Degenerate orbitals and ferromagnetism on a graph of seven sites and 13 bonds

N electrons have the one-particle Hamiltonian T for each spin, and a repulsion U > 0 on every site. Find the lowest eigenvalue E₀ and all ground states for
  (a) T = (5c₁†c₂ + 2c₁†c₃ + c₁†c₄ + 2c₁†c₅ + 2c₂†c₃ + c₂†c₄ + 2c₂†c₅ + c₃†c₄ + c₃†c₅ + 2c₃†c₆ + 2c₃†c₇ + 3c₄†c₅ + c₆†c₇ + h.c.) + c₃†c₃ − 3c₄†c₄ − 4c₆†c₆ − 4c₇†c₇; N = 3
  (b) T = (2c₁†c₂ + c₁†c₃ + c₁†c₄ + c₁†c₅ + c₂†c₃ + c₂†c₄ + c₂†c₅ + c₃†c₄ + c₃†c₅ + c₃†c₆ + c₃†c₇ + 2c₄†c₅ + c₆†c₇ + h.c.) + c₃†c₃ − c₆†c₆ − c₇†c₇; N = 3
  (c) T = (2c₁†c₂ + c₁†c₃ + c₁†c₄ + c₁†c₅ + c₂†c₃ + c₂†c₄ + c₂†c₅ + 2c₃†c₄ + 2c₃†c₅ + c₃†c₆ + 2c₃†c₇ + 5c₄†c₅ + 2c₆†c₇ + h.c.) + c₃†c₃ + 3c₄†c₄ + 3c₅†c₅ − c₆†c₆ + 2c₇†c₇; N = 3
  (d) T = (3c₁†c₂ + 2c₁†c₃ + c₁†c₄ + 2c₁†c₅ + 4c₂†c₃ + c₂†c₄ + 2c₂†c₅ + c₃†c₄ + c₃†c₅ + 2c₃†c₆ + 4c₃†c₇ + 3c₄†c₅ + 2c₆†c₇ + h.c.) + 3c₂†c₂ + 7c₃†c₃ + 3c₅†c₅ − c₆†c₆ + 2c₇†c₇; N = 3

(a) With b = 2c₁ + 2c₂ + c₃, c₁ + c₂ + c₄ + 2c₅, 2c₃ + c₆ + c₇, c₃ + c₄ + c₅, Σ b†b has T's hoppings and the diagonal (5, 5, 6, 2, 5, 1, 1). So T = Σ b†b − 5Σ c†c, and as the squares and the repulsion are nonnegative, E₀ ≥ −5N = −15. Equality requires that no site is doubly occupied, and that all electrons are in orbitals that every b annihilates. These are spanned by
  φ₁ = (−1, 1, 0, 0, 0, 0, 0)
  φ₂ = (1, 0, −2, 5, −3, 4, 0)
  φ₃ = (1, 0, −2, 5, −3, 0, 4)
Filling each with spin up reaches the bound. Sites 2, 6 and 7 belong to one orbital each, so in a ground state each orbital has just one electron. Where two orbitals overlap, avoiding double occupancy then makes their spins symmetric (Mielke and Tasaki). Some of the overlaps link φ₁ and φ₂ at site 1; φ₁ and φ₃ at site 1, so the ground states are one multiplet of spin 3/2, at E₀ = −15.

(b) With b = c₁ + c₂ + c₃, c₁ + c₂ + c₄ + c₅, c₃ + c₆ + c₇, c₃ + c₄ + c₅, Σ b†b has T's hoppings and the diagonal (2, 2, 3, 2, 2, 1, 1). So T = Σ b†b − 2Σ c†c, and E₀ ≥ −2N = −6. The null orbitals are
  φ₁ = (−1, 1, 0, 0, 0, 0, 0)
  φ₂ = (0, 0, 0, −1, 1, 0, 0)
  φ₃ = (0, 0, 0, 0, 0, −1, 1)
Sites 2, 5 and 7 belong to one orbital each. No two orbitals overlap. That leaves free spins 1/2, 1/2 and 1/2, or 8 ground states, at E₀ = −6.

(c) With b = c₁ + c₂ + c₃, c₁ + c₂ + c₄ + c₅, c₃ + c₆ + 2c₇, c₃ + 2c₄ + 2c₅, Σ b†b has T's hoppings and the diagonal (2, 2, 3, 5, 5, 1, 4). So T = Σ b†b − 2Σ c†c, and E₀ ≥ −2N = −6. The null orbitals are
  φ₁ = (−1, 1, 0, 0, 0, 0, 0)
  φ₂ = (0, 0, 0, −1, 1, 0, 0)
  φ₃ = (0, 0, 0, 0, 0, −2, 1)
Sites 2, 5 and 7 belong to one orbital each. No two orbitals overlap. That leaves free spins 1/2, 1/2 and 1/2, or 8 ground states, at E₀ = −6.

(d) With b = c₁ + 2c₂ + 2c₃, c₁ + c₂ + c₄ + 2c₅, 2c₃ + c₆ + 2c₇, c₃ + c₄ + c₅, Σ b†b has T's hoppings and the diagonal (2, 5, 9, 2, 5, 1, 4). So T = Σ b†b − 2Σ c†c, and E₀ ≥ −2N = −6. The null orbitals are
  φ₁ = (−2, 1, 0, −1, 1, 0, 0)
  φ₂ = (−4, 3, −1, 1, 0, 2, 0)
  φ₃ = (−4, 3, −1, 1, 0, 0, 1)
Sites 5, 6 and 7 belong to one orbital each. Some of the overlaps link φ₁ and φ₂ at site 1; φ₁ and φ₃ at site 1, so the ground states are one multiplet of spin 3/2, at E₀ = −6.